When do the charges 1 and −4 bind the state (1,0,1)?

An electron in ℝ³ has H = −½Δ − 1/r_A + 4/r_B in atomic units, with A and B fixed R apart. In ξ = (r_A+r_B)/R and η = (r_B−r_A)/R, that state has axial angular momentum m = 1, one node in ξ and no node in η. We enclose the critical distance R* beyond which its energy E is negative.

Bounds are rounded outwards (lower ones down, upper ones up). Gaps and percentages come from the printed bounds, and the last table's shares are rounded down.

Far apart it is A's n = 3 parabolic state with n₁ = 1 and n₂ = 0, and E ≈ −1/18 + 4/R − 18/R², whose first two terms cancel at R = 72. By scaling, a level once bound stays so as R grows. At zero energy, 2r_Ar_B·H splits into X = −∂(ξ²−1)∂ + 1/(ξ²−1) + 3Rξ and Y = −∂(1−η²)∂ + 1/(1−η²) − 5Rη. The state is bound exactly when X's second eigenvalue α and Y's lowest β have α + β < 0.
Put κ² = 6R and x = κ(ξ−1). Expand in Laguerre functions, f = √x e^(−x/2) Σ cₖLₖ⁽¹⁾(x), whose squared norms go as the binomials C(k+1,1). X is the diagonal κ(2k+2) + κ²/2 + ¼, plus D†D with D = x d/dx + ½, minus 0.5κ/(x+2κ). D†D is a sum of squares, Σ ¼C(k+1,1)[k·cₖ₋₁ − (k+2)cₖ₊₁]². The last term is −1/4 plus more squares, since f²x/(x+2κ) is the minimum of (f−d)² + xd²/(2κ) over a second series d with coefficients dₖ. On series Σ (2l+1)uₗPₗ⁽¹⁾(η) of associated Legendre functions, Y has the form Σ C(l+1,2)[(2l+1)(l²+l−5R)uₗ² + 5R(l+2)(uₗ−uₗ₊₁)²]. Dropping squares lowers every eigenvalue, setting coefficients to zero raises it, and the negative pivots of Gaussian elimination count a form's negative eigenvalues. Forms are shown rounded, but their pivots come from the exact ones.

Take κ = 19.5, so R = 63.375, and drop the squares that reach k ≥ 4 or l ≥ 12. X − 269 leaves a tail ≥ 116 and
−39.88c₀² − 1.75c₁² + 114.4c₂² + 308.5c₃² + 0.25(2c₁)² + 0.5(c₀ − 3c₂)² + 0.75(2c₁ − 4c₃)² + 0.25(c₀ − d₀)² + 0.5(c₁ − d₁)² + 0.75(c₂ − d₂)² + (c₃ − d₃)² + 0.01282(d₀ − d₁)² + 0.03846(d₁ − d₂)² + 0.07692(d₂ − d₃)²,
with the pivots 0.263 (d₀), −39.4 (c₀), 0.551 (d₁), 2.30 (c₁), 0.862 (d₂), 119 (c₂), 1.07 (d₃), 305 (c₃), so α ≥ 269. Y + 269 leaves a tail ≥ 108 and this matrix:
l | diagonal | to l+1 | pivot
1 | 813 | −950.6 | 813
2 | 4125 | −3803 | 3013
3 | 11802 | −9506 | 7004
4 | 26010 | −19013 | 13107
5 | 49335 | −33272 | 21757
6 | 84903 | −53235 | 34021
7 | 136500 | −79853 | 53201
8 | 208692 | −114075 | 88836
9 | 306945 | −156853 | 160460
10 | 437745 | −209138 | 284418
11 | 336839 | – | 183057
With no negative pivot, β ≥ −269, so R* ≥ 63.375.

Take κ = 20.5, so R = 1681/24, and zero the coefficients with k ≥ 4 or l ≥ 12. X − 295 leaves the form
−43.88c₀² − 5.75c₁² + 114.4c₂² + 316.5c₃² + 0.25(2c₁)² + 0.5(c₀ − 3c₂)² + 0.75(2c₁ − 4c₃)² + (3c₂)² + 1.25(4c₃)² + 0.25(c₀ − d₀)² + 0.5(c₁ − d₁)² + 0.75(c₂ − d₂)² + (c₃ − d₃)² + 0.01220(d₀ − d₁)² + 0.03659(d₁ − d₂)² + 0.07317(d₂ − d₃)² + 0.1220d₃²,
with the pivots 0.262 (d₀), −43.4 (c₀), 0.548 (d₁), −1.71 (c₁), 0.858 (d₂), 128 (c₂), 1.19 (d₃), 370 (c₃), so α < 295. Y + 295 leaves this matrix:
l | diagonal | to l+1 | pivot
1 | 891 | −1051 | 891
2 | 4515 | −4203 | 3276
3 | 12894 | −10506 | 7503
4 | 28350 | −21013 | 13639
5 | 53625 | −36772 | 21252
6 | 92001 | −58835 | 28376
7 | 147420 | −88253 | 25433
8 | 224604 | −126075 | −81636
9 | 329175 | −173353 | 523879
10 | 467775 | −231138 | 410412
11 | 648186 | – | 518013
With one negative pivot, β < −295, so R* < 1681/24.

With R tuned, longer cuts close in on R*:
Laguerre terms | Legendre terms | R* ≥ | R* < | gap/R* | time
3 | 2 | 29.5 | none | – | 10 ms
3 | 5 | 44.0 | 97.9 | 81% | 20 ms
3 | 8 | 60.1 | 68.2 | 12% | 20 ms
3 | 11 | 64.8 | 66.6 | 2.7% | 20 ms
4 | 11 | 66.32 | 66.49 | 0.26% | 20 ms
4 | 14 | 66.4440 | 66.4481 | 0.0062% | 20 ms
6 | 17 | 66.4477287 | 66.4477380 | 1.4×10⁻⁵% | 30 ms
The estimate 72 was 8.4% too large.

Past 66.4, separation at E < 0 encloses the energy:
R | E | share of −1/18, at least | large-R series
73 | [−0.00719, −0.00454] | 8.1% | −0.00414
86 | [−0.0118, −0.0117] | 21% | −0.0115
110 | [−0.0208, −0.0207] | 37% | −0.0207
130 | [−0.0260, −0.0259] | 46% | −0.0259
200 | [−0.0361, −0.0360] | 64% | −0.0360
330 | [−0.0437, −0.0436] | 78% | −0.0436